Sharing out the kinetic energy in H₆⁵⁺ as a piece of the diamond lattice

Nuclei 1–6, each of charge 1, are fixed at (0,2,1), (1,1,0), (1,3,2), (2,0,1), (2,2,3) and (3,1,2), in units of 3/√3. An electron in ℝ³, at distances r₁, …, r₆ from them, has H = −½Δ − 1/r₁ − … − 1/r₆ in atomic units. How well do fragments of fewer than 6 nuclei bound its ground energy E from below?

Bounds are rounded outwards (lower ones down, upper ones up). Gaps, and the percentages of them closed, come from the printed bounds.

The point group D₃d makes all 6 sites equivalent. The distances are
site | to 1 | to 2 | to 3 | to 4 | to 5 | to 6
1 | 0 | 3 | 3 | 4.90 | 4.90 | 5.74

If H is an average of Hamiltonians with charges on fewer sites, E is at least the average of their ground energies, since H's ground state is a trial state for each of these fragments. If each fragment's weight is shared among its images under D₃d, it's enough to match the total charge 6 on {1–6}. Single atoms do best with charge 6 each, which gives E ≥ −18. For more sites, a search with linear programs picks weights, and charges in steps of 0.5. Pairs are certified in spheroidal coordinates, larger fragments by Birman–Schwinger.

With nearest-neighbour pairs:
−½Δ − 3/r₁ − 3/r₂ (sites 3 apart) ≥ −5.511, weight 1
Its images average to H, so E ≥ −5.511.

With all pairs:
−½Δ − 3/r₁ − 3/r₆ (sites 5.74 apart) ≥ −5.023, weight 1
Its images average to H, so E ≥ −5.023.

With triples:
−½Δ − 2/r₁ − 2/r₄ − 2/r₅ (sites 4.90, 4.90, 4.90 apart) ≥ −2.853, weight 1
Its images average to H, so E ≥ −2.853.

With quadruples:
−½Δ − 1.5/r₁ − 1.5/r₂ − 1.5/r₅ − 1.5/r₆ (sites 3, 4.90, 5.74, 5.74, 4.90, 3 apart) ≥ −2.298, weight 1
Its images average to H, so E ≥ −2.298.

With quintuples:
−½Δ − 1/r₁ − 1/r₂ − 1/r₃ − 1/r₄ − 1/r₅ (sites 3 or more apart) ≥ −1.708, weight 3/5
−½Δ − 1.5/r₁ − 1.5/r₂ − 1.5/r₃ − 1.5/r₄ − 1.5/r₅ ≥ −2.878, weight 2/5
The charges add up: (3/5)(5) + (2/5)(7.5) = 6 on {1–6}. So E ≥ −(3/5)(1.708) − (2/5)(2.878) ≥ −2.176.

All 6 nuclei together, with 18 Sturmian shells each, give −1.9595 ≤ E ≤ −1.9559 in 4.2 s. Gaps are measured from −1.9559.
fragments | site sets tried | lower | gap/(−E) | previous gap closed | added time
atoms | 1 | −18 | 820% | – | –
nearest-neighbour pairs | 1 | −5.511 | 182% | 78% | 90 ms
all pairs | 3 | −5.023 | 157% | 14% | 0.2 s
triples | 3 | −2.853 | 46% | 71% | 4.3 s
quadruples | 3 | −2.298 | 17% | 62% | 11 s
quintuples | 1 | −2.176 | 11% | 36% | 6.8 s

By weight, the chosen pairs are 5.74 apart, against 4.31 over all 15 pairs. Searching again without one pair and its equivalents takes −5.023 to −5.113 for {1,6}. The pair bound lets each fragment choose its own state, with these uncertified moments:
state | ⟨−½Δ⟩ | ⟨1/r⟩ at 1–6
{1,6}, charges 3, 3 | 4.50 | 1.59
all 6 | 0.36 | 0.386
On average they pay 4.50 of kinetic energy for 9.52 of attraction, where the real state pays 0.36 for 2.3.

The nuclei repel by at least 3.746, so the −2.853 from triples, unlike the atoms' bound, puts this geometry above −0.5, the energy of hydrogen and 5 distant bare nuclei.